Weighted clusters for the SU(4) Heisenberg model on the J₁–J₂ pyrochlore lattice, J = (1, 0.4)

SU(4) spins, each with four colours, sit on the infinite J₁–J₂ pyrochlore lattice. Its 3D cell has four sites (A1 to A4), and A2(0,0,1) is A2 shifted by (0,0,1) cells. Each cell's 36 bonds form two symmetry classes:
class 1, J₁ = 1: A1–A2, A1–A2(0,0,1), A1–A3, A1–A3(1,0,0), A1–A4, A1–A4(0,1,0), A2–A3(1,0,0), A2–A3(0,0,−1), A2–A4(0,1,0), A2–A4(0,0,−1), A3–A4, A3–A4(−1,1,0) (first neighbours, making a connected net)
class 2, J₂ = 0.4: A1–A2(−1,0,0), A1–A2(0,−1,0), A1–A2(1,0,1), A1–A2(0,1,1), A1–A3(0,1,0), A1–A3(0,0,−1), A1–A3(1,−1,0), A1–A3(1,0,1), A1–A4(1,0,0), A1–A4(0,0,−1), A1–A4(−1,1,0), A1–A4(0,1,1), A2–A3, A2–A3(0,1,0), A2–A3(1,0,−1), A2–A3(1,−1,−1), A2–A4, A2–A4(1,0,0), A2–A4(0,1,−1), A2–A4(−1,1,−1), A3–A4(−1,0,0), A3–A4(0,1,0), A3–A4(−1,0,−1), A3–A4(0,1,1) (second neighbours, making a connected net)
H = Σ J Pᵢⱼ counts each bond once. Pᵢⱼ swaps two sites' colours. Bound the ground-state energy per site, e.

Bounds are rounded outwards (lower ones down, upper ones up), and a tiny safety margin can shift even round values. Gaps and percentages come from the printed numbers.

Let p₁, p₂ be the means of ⟨P⟩ over each class. Then e = 3p₁ + 2.4 p₂. The contents of Young diagrams with at most four rows show 6p₁ ≥ −3 on a six-arm star (A1, A2, A3, A4, A2(0,0,1), A3(1,0,0), A4(0,1,0)) and 6p₁ + 12p₂ ≥ −3 on an 18-arm star. Multiplying by 0.3 and 0.2 and summing gives e ≥ −1.5000.

Any state bounds e from above. These repeat a unit along the given cell vectors, perhaps with commuting or disjoint gates on top, so that interval arithmetic can evaluate them on the infinite lattice.
optimized unit | repeated by | e ≤
four unentangled spins | (1,0,0) (0,1,0) (0,0,1) | 10⁻⁶
one 8-site cluster | (1,0,0) (0,1,2) (0,1,0) | −0.3938
two 8-site clusters joined by seven 2-site gates | (1,0,0) (1,−2,0) (0,1,2) | −0.4422

For Anderson's cluster bound, spread one cell's total couplings, 12 for p₁ and 9.6 for p₂, over the matching terms in a cluster, to make an operator W. Averaged over its symmetry copies, ⟨W⟩ = 4e in the ground state, so e ≥ λ/4 for its lowest eigenvalue λ. The weights can be tuned, and other terms added with weights that cancel over equivalent places, since neither changes that average. These are five of 38 clusters tried with tuned weights, each the best trade-off of bound and simplicity in its size range, except III, picked as a weaker contrast:
I, a triangle with two of its 33 neighbours: A1, A2, A4, A2(0,−1,0), A4(0,0,−1)
II, a class-1 tetrahedron with three of its 36 neighbours: A1, A2, A3(1,0,0), A4(0,1,0), A2(0,0,1), A2(1,0,1), A2(0,1,1)
III, A1 with six of its 18 neighbours: A1, A2, A3, A4, A2(0,0,1), A3(1,0,0), A4(0,1,0)
IV, a class-1 bond with six of its 26 neighbours: A1, A2, A3(1,0,0), A4(0,1,0), A3, A4, A3(0,0,−1), A4(0,0,−1)
V, a class-1 tetrahedron with six of its 36 neighbours: A1, A2, A3(1,0,0), A4(0,1,0), A3, A4, A1(1,0,0), A1(0,1,0), A3(0,1,0), A4(1,0,0)

The table has certified lower bounds on e, with the number of free weights in brackets. The gap is from a row's best bound to the best trial state's energy, relative to 1.7922, that state's depth below the infinite-temperature energy 1.35.
cluster | sites | bonds by class | equal weights | tuned weights | added pair terms | added three-site terms | gap | seconds
I | 5 | 4+4 | −3.5288 | −3.2751 (3) | none free | −3.2751 (6) | 158% | 0.2
II | 7 | 9+6 | −2.2185 | −2.1826 (2) | none free | −2.1820 (3) | 97% | 0.6
III | 7 | 12+6 | −2.8179 | −2.7001 (1) | none free | −2.7001 (2) | 126% | 0.5
IV | 8 | 12+8 | −2.5567 | −2.2046 (5) | none free | −2.1023 (11) | 93% | 1
V | 10 | 15+12 | −2.1575 | −1.8194 (4) | none free | not run | 77% | 4
On V, tuned weights close 20% of the gap from −2.1575 and added pair terms none.

Number the sites of V from 1 to 10. Each row's terms share its weight evenly.
for | terms | equal weight | mean in a ground state of that W | tuned weight
p₁ | 1–2, 2–3, 2–4 | 2.4 | −0.041 | 3.72
p₁ | 1–3, 1–4, 3–4 | 2.4 | −0.194 | 3.97
p₁ | 1–5, 1–6, 3–7, 3–10, 4–8, 4–9 | 4.8 | −0.739 | 4.13
p₁ | 5–6, 7–10, 8–9 | 2.4 | −0.871 | 0.18
p₂ | 1–9, 1–10, 3–6, 3–8, 4–5, 4–7 | 4.8 | −0.193 | 3.64
p₂ | 2–5, 2–6, 2–7, 2–8, 2–9, 2–10 | 4.8 | −0.313 | 5.96
Equal weights let p₁ be −0.871 on 5–6 but −0.041 on the equivalent 1–2. Tuning gives these two terms the weights 0.060 and 1.2, and both means become −0.390 in a mixture of the tuned W's lowest states. For the Young diagrams [3,3,3,1], [4,2,2,2], [3,3,2,2], [4,3,2,1], [5,2,2,1], W's lowest levels are −7.2773, −7.2769, −7.2766, −6.9869, −6.8851, and no other sector goes below the least of them. With these rounded weights, interval Cholesky factorization proves W ≥ −7.2773, so e ≥ −1.8194.

No cluster here improves on the −1.5000 worked out above. So −1.5000 ≤ e ≤ −0.4422, which is 0.4422 to 1.5000 below the unentangled state's 0.
uncertified mean | optimum of cluster V | best trial state | difference × coefficient in e
p₁ | −0.3900 | −0.2238 | 0.4986
p₂ | −0.2706 | 0.0955 | 0.8786
The last column adds up to 1.3772, which is cluster V's gap.

Retuning cluster II, without added terms, at other values of J₂ gives these bounds, beside its uncertified means:
J₂ | e ≥ | p₁ | p₂
−0.2 | −2.2278 | −0.55 | 0.48
0 | −1.9110 | −0.64 | 0.16
0.2 | −1.8054 | −0.58 | −0.05
0.6 | −2.9132 | −0.16 | −0.68
0.8 | −3.7544 | −0.11 | −0.71
1.2 | −5.4877 | −0.08 | −0.73
Used as a trial state at another J₂, the original ground state has energy e + (6p₂)(J₂ − 0.4), which can't be below that row's bound. Since e ≤ −0.4422, J₂ = −0.2 gives p₂ ≤ (−2.2278 + 0.4422)/(−3.6) ≤ 0.496.